Is there a bond in the 6hδ state of an electron and the charges 1.2 and 0.8?

An electron in ℝ³ has H = −½Δ − 1.2/r_A − 0.8/r_B in atomic units, with A and B fixed R apart. In ξ = (r_A+r_B)/R and η = (r_B−r_A)/R, the level that becomes 6h in the united atom, 6hδ, has axial angular momentum m = 2, no node in ξ and 3 nodes in η. With its energy E(R), does W = E + 0.96/R have a well, or dip under its limit at infinite R?

Bounds are rounded outwards (lower ones down, upper ones up), with the well's depth rounded down and distances after "good to" up. The percentage comes from the printed numbers.

3dδ, 4fδ, 5gδ and 6hδ never cross, so at large R they end at −2/25 (n = 3 on A), −9/200 (n = 4 on A), −8/225 (n = 3 on B) and −18/625 (n = 5 on A), 6hδ with parabolic numbers n₁ = 0, n₂ = 2. There W ≈ −0.02880 + 4/(25R) − 10/R² (uncertified), which repels at long range through the charges 0.8 and 0.2 of the fragments.

With E = −2p²/R², 2r_Ar_B(H−E) is the sum of X = −∂(ξ²−1)∂ + 4/(ξ²−1) + p²(ξ²−1) − 2Rξ on ξ > 1 and Y = −∂(1−η²)∂ + 4/(1−η²) + p²(1−η²) − 0.4Rη on |η| < 1. X's lowest eigenvalue α and Y's fourth β grow with p and cancel at the level, so 6hδ lies above a trial energy exactly when α + β > 0 there. On Laguerre and Legendre series, X and Y are diagonal plus a sum of squares. Dropping the squares beyond a cut gives exact floors under α and β, and zeroing the coefficients beyond it gives ceilings.
An uncertified scan of the curve suggests three distances, and their energies the trial value W = −0.031, where p² = 0.48R + 0.0155R²:
R = 30, p² ≈ 28.350: α ≥ −44 and β ≥ 46, so α + β ≥ 2.
R = 40, p² ≈ 44.000: α ≤ −57.26 and β ≤ 57.15, so α + β ≤ −0.11.
R = 50, p² ≈ 62.750: α ≥ −70.32 and β ≥ 70.59, so α + β ≥ 0.27.
So W is under −0.031 at 40 but above it at 30 and 50, and has a minimum between. Shorter cuts at N Laguerre and L Legendre terms show how many that takes:
N | L | W(30) ≥ | W(40) ≤ | W(50) ≥ | well? | time
2 | 5 | −0.03694 | −0.02779 | −0.06223 | undecided | 5 ms
2 | 7 | −0.03021 | −0.03061 | −0.03414 | undecided | 5 ms
3 | 9 | −0.02711 | −0.03108 | −0.03192 | undecided | 5 ms
3 | 11 | −0.02708 | −0.03110 | −0.03088 | yes | 5 ms
4 | 13 | −0.02706 | −0.03110 | −0.03084 | yes | 5 ms

Closer triples narrow it. W(44) is at least 2.1×10⁻⁵ under W(42) and 8.0×10⁻⁵ under W(46). W(43.4) is at least 2.8×10⁻⁷ under W(43.2) and 8.1×10⁻⁷ under W(43.6). W(43.35) is at least 1.6×10⁻⁹ under W(43.34) and 1.0×10⁻⁹ under W(43.36). So a minimum lies within 0.01 of 43.35, where W ≤ −0.03128.

Here are more enclosures along 6hδ. The kinetic energy T, and W's slope, which the virial theorem gives as −(W+T)/R from unrounded values, are uncertified.
R | E | W + 18/625 | T | slope
26 | [−0.05987, −0.05986] | [0.00585, 0.00587] | 0.0566 | −0.0013
35 | [−0.05736, −0.05735] | [−0.00114, −0.00112] | 0.0432 | −0.00038
44 | [−0.05310, −0.05309] | [−0.00249, −0.00247] | 0.0305 | 1.7×10⁻⁵
54 | [−0.04813, −0.04812] | [−0.00156, −0.00154] | 0.0234 | 0.00013
69 | [−0.04279, −0.04278] | [−0.00008, −0.00006] | 0.0251 | 5.5×10⁻⁵
110 | [−0.03693, −0.03692] | [0.00059, 0.00061] | 0.0279 | 2.8×10⁻⁶
130 | [−0.03556, −0.03555] | [0.00062, 0.00064] | 0.0282 | −7×10⁻⁹

To cover the gaps between these points, note that the product RE falls as R grows, with slope −T. So a floor under E at R keeps W ≥ −0.0335 inwards as far as (RE + 0.96)/(−0.0335):
E(130) ≥ −0.0356 gives RW ≥ −3.668, good to 110.
E(110) ≥ −0.037 gives RW ≥ −3.11, good to 93.
E(93) ≥ −0.0387 gives RW ≥ −2.6391, good to 79.
E(79) ≥ −0.0407 gives RW ≥ −2.2553, good to 68.
E(68) ≥ −0.0431 gives RW ≥ −1.9708, good to 58.9.
E(58.9) ≥ −0.0461 gives RW ≥ −1.75529, good to 52.4.
E(52.4) ≥ −0.0489 gives RW ≥ −1.60236, good to 47.9.
E(47.9) ≥ −0.0511 gives RW ≥ −1.48769, good to 44.5.
E(44.5) ≥ −0.0529 gives RW ≥ −1.39405, good to 41.7.
E(41.7) ≥ −0.0543 gives RW ≥ −1.30431, good to 39.
E(39) ≥ −0.0556 gives RW ≥ −1.2084, good to 36.1.
E(36.1) ≥ −0.0569 gives RW ≥ −1.09409, good to 32.7.
E(32.7) ≥ −0.0583 gives RW ≥ −0.94641, good to 28.3.
E(28.3) ≥ −0.0595 gives RW ≥ −0.72385, good to 21.7.
E(21.7) ≥ −0.0601 gives RW ≥ −0.34417, good to 11.
E(11) ≥ −0.0575 gives RW ≥ 0.3275, good to 0.
That is 16 steps. W ≥ −0.0317 takes 36 steps (0.2 s). W ≥ −0.03135 takes 85 steps (0.5 s).

So the least W for R ≤ 130 is in [−0.03135, −0.03128], a gap of 2.8% of the depth 0.00248 that comes next. 6hδ is bound by at least 0.00248 hartree (0.067 eV) against −18/625, behind a barrier that rises at least 0.00062 above that limit, as W(130) ≥ −0.02818. Multiplying both charges by t, at R/t, multiplies E by t² and the repulsion by t³, so it stays bound for t < 1 + 0.00248×43.35/0.96, which is at least 1.11.